Densest packings on the square-octagon lattice that avoid given separations

The infinite square-octagon lattice consists of the integer points (x, y) with exactly one coordinate divisible by 3, with metric R² = x² + y². Each site has an occupation n = 0 or 1. Pairs fall into symmetry classes, and no two particles may form a pair of an excluded class.

class | R² | example | pairs per site
1 | 1 | (1,0) to (2,0) | 1/2
3 | 4 | (−1,0) to (1,0) | 1/2
5 | 8 | (2,0) to (0,2) | 1
6′ | 9 | (0,1) to (3,1) | 1
8 | 13 | (0,−1) to (3,1) | 1

Bound the greatest density θ of this hard-core gas, over all configurations, when the excluded classes are {1, 5}, {1, 3, 5}, {1, 3, 5, 6′} or {1, 3, 5, 6′, 8}.

An inequality that holds in every state of a small cluster can be averaged over all the cluster's symmetry images. That makes it a linear constraint on θ = ⟨n⟩ and on each class's P = ⟨nᵢnⱼ⟩ in any configuration, periodic or not. Below, a, b, c, … are the values on a cluster's sites, in order, and brackets give the classes of their pairs.

Excluding {1, 5}.
On the pair a (1,0), b (2,0) [excluded], ⟨(1−a)(1−b)⟩ = 1 − 2θ ≥ 0. Hence θ ≤ 1/2.
With particles only where 3x + y ≡ 0, 1, 5 mod 6 (8-site cell), θ = 1/2 is attained.

Excluding {1, 3, 5}.
On the 5-site cluster a (1,0), b (2,0), c (0,2), d (−2,0), e (−1,0) [ab, bc, cd, de, ea excluded], one of a ≠ b, b ≠ c, c ≠ d, d ≠ e, e ≠ a must fail. Their failure rates obey 5(1 − 2θ) ≥ 1, or 2 − 5θ ≥ 0. Hence θ ≤ 2/5.
On a (0,−2), b (0,−1), c (−2,0), d (−1,0), e (1,0), f (2,0), g (0,1), k (0,2), add these lines, whose means follow the arrows:
  −(a + b + c + d + e + f + g + k) → −8θ
Over 39 allowed states the least sum is −3, so 3 − 8θ ≥ 0. Hence θ ≤ 3/8.
With particles only at (−4,0), (1,0), (5,0), (0,1), (3,1), (0,5), with periods (3,3), (6,−6) (16-site cell), θ = 3/8 is attained.

Excluding {1, 3, 5, 6′}.
On (−1,0), (1,0), (0,2) [ab excluded; ac, bc in a further class 4, with R² = 5], the integer N = a+b−c has ⟨N⟩ = θ and ⟨N²⟩ = 3θ − 4P₄, so N(N−1) ≥ 0 gives θ − 2P₄ ≥ 0. On a (1,0), b (2,0), c (0,2), d (3,2) [ab, ad, bc, cd excluded; ac, bd in 4], N = a+b+c+d has ⟨N⟩ = 4θ and ⟨N²⟩ = 4θ + 4P₄, so (N−1)(N−2) ≥ 0 gives 1 − 4θ + 2P₄ ≥ 0. Adding these two cancels P₄ and leaves 1 − 3θ ≥ 0. Hence θ ≤ 1/3.
With particles only at (1,0), (5,0), (0,1), (0,5), with periods (3,3), (−3,6) (12-site cell), θ = 1/3 is attained.

Excluding {1, 3, 5, 6′, 8}.
On the rectangle a (0,−1), b (3,−1), c (0,1), d (3,1) [all pairs excluded], only one particle fits, so 1 − 4θ ≥ 0. Hence θ ≤ 1/4.
With particles only at (2,0), (0,1), with periods (3,3), (3,−3) (8-site cell), θ = 1/4 is attained.

excluded classes | sites in the largest cluster that the bound uses | upper bound | packing's density | gap relative to that density
{1, 5} | 2 | 1/2 | 1/2 | 0
{1, 3, 5} | 8 | 3/8 | 3/8 | 0
{1, 3, 5, 6′} | 4 | 1/3 | 1/3 | 0
{1, 3, 5, 6′, 8} | 4 | 1/4 | 1/4 | 0